Bazley's projection for a perturbed oscillator in two dimensions

(a) A particle in two dimensions has H = −∇² + V with V = V₀ + P, V₀ = r²/4 and P = 12/(r² + 2)² (ħ²/2m = 1). E₀ is its lowest energy. Bound E₀ from below using only matrix elements of 1/P.
(b) As in (a), with V₀ = 4r².

Bounds are rounded outwards (lower ones down, upper ones up). Gaps and percentages come from the rounded numbers as printed.

(a) The ground state has no node, so work among radial states. Here ∇²ψ = ψ″ + ψ′/r, with weight r.

With V₀ alone the levels are eₙ = (1/2)(4n + 2), so E₀ ≥ 1. As P > 0, Cauchy–Schwarz gives P ≥ Σ|φᵢ⟩(M⁻¹)ᵢⱼ⟨φⱼ| over the first few eigenfunctions, with Mᵢⱼ = (φᵢ, φⱼ/P). This leaves all other levels unmoved. Here 1/P = r⁴/12 + r²/3 + 1/3. In units of ‖φ₀‖², integrals are averages over e^(−r²/2), with ⟨rⁿ⁺²⟩/⟨rⁿ⟩ = n + 2.

Start with φ₀ = e^(−r²/4):
  M₀₀ = ⟨1/3 + r²/3 + r⁴/12⟩ = 1/3 + 2/3 + 2/3 = 5/3
The lowest level moves to 1 + 3/5 = 8/5, which is under e₁ = 3 and so bounds E₀.

Add φ₁ = (1 − r²/2)e^(−r²/4), of energy 3 and squared norm 1:
  M₀₁ = ⟨1/3 + r²/6 − r⁴/12 − r⁶/24⟩ = 1/3 + 1/3 − 2/3 − 2 = −2
  M₁₁ = ⟨1/3 − r⁴/6 + r⁸/48⟩ = 1/3 − 4/3 + 8 = 7
On this span the operator is diag(e) + M⁻¹diag(‖φ‖²) = [[44/23, 6/23], [6/23, 74/23]]. Its characteristic equation 23E² − 118E + 140 = 0 has no root below 1.86, which is under e₂ = 5 and so bounds E₀.

Add φ₂ = (1 − r² + r⁴/8)e^(−r²/4), of energy 5 and squared norm 1:
  M₀₂ = ⟨1/3 − 5r⁴/24 − r⁶/24 + r⁸/96⟩ = 1/3 − 5/3 − 2 + 4 = 2/3
  M₁₂ = ⟨1/3 − r²/6 − 5r⁴/24 + r⁶/16 + r⁸/32 − r¹⁰/192⟩ = 1/3 − 1/3 − 5/3 + 3 + 12 − 20 = −20/3
  M₂₂ = ⟨1/3 − r²/3 − r⁴/6 + r⁶/6 + 5r⁸/192 − r¹⁰/64 + r¹²/768⟩ = 1/3 − 2/3 − 4/3 + 8 + 10 − 60 + 60 = 49/3
On this span the operator is diag(e) + M⁻¹diag(‖φ‖²) = [[3664/1777, 762/1777, 234/1777], [762/1777, 6054/1777, 264/1777], [234/1777, 264/1777, 9092/1777]]. Its characteristic equation 1777E³ − 18810E² + 61808E − 62040 = 0 has no root below 1.934, which is under e₃ = 7 and so bounds E₀.

Upper bound. Take ψ = (2 + r²)φ with φ = e^(−3r²/10), where the prefactor cancels the denominator of P. Averaging over the normalized φ², ⟨rⁿ⁺²⟩/⟨rⁿ⟩ = 5(n + 2)/6, so ⟨r²⟩ = 5/3, ⟨r⁴⟩ = 50/9 and ⟨r⁶⟩ = 250/9. Then
  norm = ⟨r⁴ + 4r² + 4⟩ = 50/9 + 20/3 + 4 = 146/9
  kinetic = ⟨9r⁶/25 − 24r⁴/25 + 16r²/25⟩ = 10 − 16/3 + 16/15 = 86/15
  potential = ⟨r⁶/4 + r⁴ + r² + 12⟩ = 125/18 + 50/9 + 5/3 + 12 = 157/6
and E₀ ≤ (86/15 + 157/6)/(146/9) = 2871/1460 < 1.9665.

So 1.9340 ≤ E₀ ≤ 1.9665, a gap of 3.4% of the shift that P causes (0.965). Numerically (uncertified) E₀ ≈ 1.96517. On the same scale the lower bounds 1.0000, 1.6000, 1.8600 and 1.9340 miss it by 100%, 38%, 11% and 3.2%, and the upper by 0.14%.

(b) With V₀ alone the levels are eₙ = 2(4n + 2), so E₀ ≥ 4. Here 1/P = r⁴/12 + r²/3 + 1/3. In units of ‖φ₀‖², integrals are averages over e^(−2r²), with ⟨rⁿ⁺²⟩/⟨rⁿ⟩ = (n + 2)/4.

Start with φ₀ = e^(−r²):
  M₀₀ = ⟨1/3 + r²/3 + r⁴/12⟩ = 1/3 + 1/6 + 1/24 = 13/24
The lowest level moves to 4 + 24/13 = 76/13, which is under e₁ = 12 and so bounds E₀.

Add φ₁ = (1 − 2r²)e^(−r²), of energy 12 and squared norm 1:
  M₀₁ = ⟨1/3 − r²/3 − 7r⁴/12 − r⁶/6⟩ = 1/3 − 1/6 − 7/24 − 1/8 = −1/4
  M₁₁ = ⟨1/3 − r² + r⁴/12 + r⁶ + r⁸/3⟩ = 1/3 − 1/2 + 1/24 + 3/4 + 1/2 = 9/8
On this span the operator is diag(e) + M⁻¹diag(‖φ‖²) = [[212/35, 16/35], [16/35, 1364/105]]. Its characteristic equation 21E² − 400E + 1648 = 0 has no root below 6.027, which is under e₂ = 20 and so bounds E₀.

Add φ₂ = (1 − 4r² + 2r⁴)e^(−r²), of energy 20 and squared norm 1:
  M₀₂ = ⟨1/3 − r² − 7r⁴/12 + r⁶/3 + r⁸/6⟩ = 1/3 − 1/2 − 7/24 + 1/4 + 1/4 = 1/24
  M₁₂ = ⟨1/3 − 5r²/3 + 17r⁴/12 + 3r⁶/2 − r⁸/2 − r¹⁰/3⟩ = 1/3 − 5/6 + 17/24 + 9/8 − 3/4 − 5/4 = −2/3
  M₂₂ = ⟨1/3 − 7r²/3 + 49r⁴/12 + 2r⁶/3 − 7r⁸/3 + r¹²/3⟩ = 1/3 − 7/6 + 49/24 + 1/2 − 7/2 + 15/4 = 47/24
On this span the operator is diag(e) + M⁻¹diag(‖φ‖²) = [[35440/5821, 3192/5821, 828/5821], [3192/5821, 77172/5821, 2424/5821], [828/5821, 2424/5821, 120200/5821]]. Its characteristic equation 5821E³ − 232812E² + 2792336E − 9658560 = 0 has no root below 6.0457, which is under e₃ = 28 and so bounds E₀.

Upper bound. Take ψ = (2 + r²)φ with φ = e^(−6r²/5), where the prefactor cancels the denominator of P. Averaging over the normalized φ², ⟨rⁿ⁺²⟩/⟨rⁿ⟩ = 5(n + 2)/24, so ⟨r²⟩ = 5/12, ⟨r⁴⟩ = 25/72 and ⟨r⁶⟩ = 125/288. Then
  norm = ⟨r⁴ + 4r² + 4⟩ = 25/72 + 5/3 + 4 = 433/72
  kinetic = ⟨144r⁶/25 + 336r⁴/25 + 196r²/25⟩ = 5/2 + 14/3 + 49/15 = 313/30
  potential = ⟨4r⁶ + 16r⁴ + 16r² + 12⟩ = 125/72 + 50/9 + 20/3 + 12 = 623/24
and E₀ ≤ (313/30 + 623/24)/(433/72) = 13101/2165 < 6.0513.

So 6.0457 ≤ E₀ ≤ 6.0513, a gap of 0.27% of the shift that P causes (2.05). Numerically (uncertified) E₀ ≈ 6.04888. On the same scale the lower bounds 4.0000, 5.8461, 6.0270 and 6.0457 miss it by 100%, 9.9%, 1.1% and 0.16%, and the upper by 0.12%.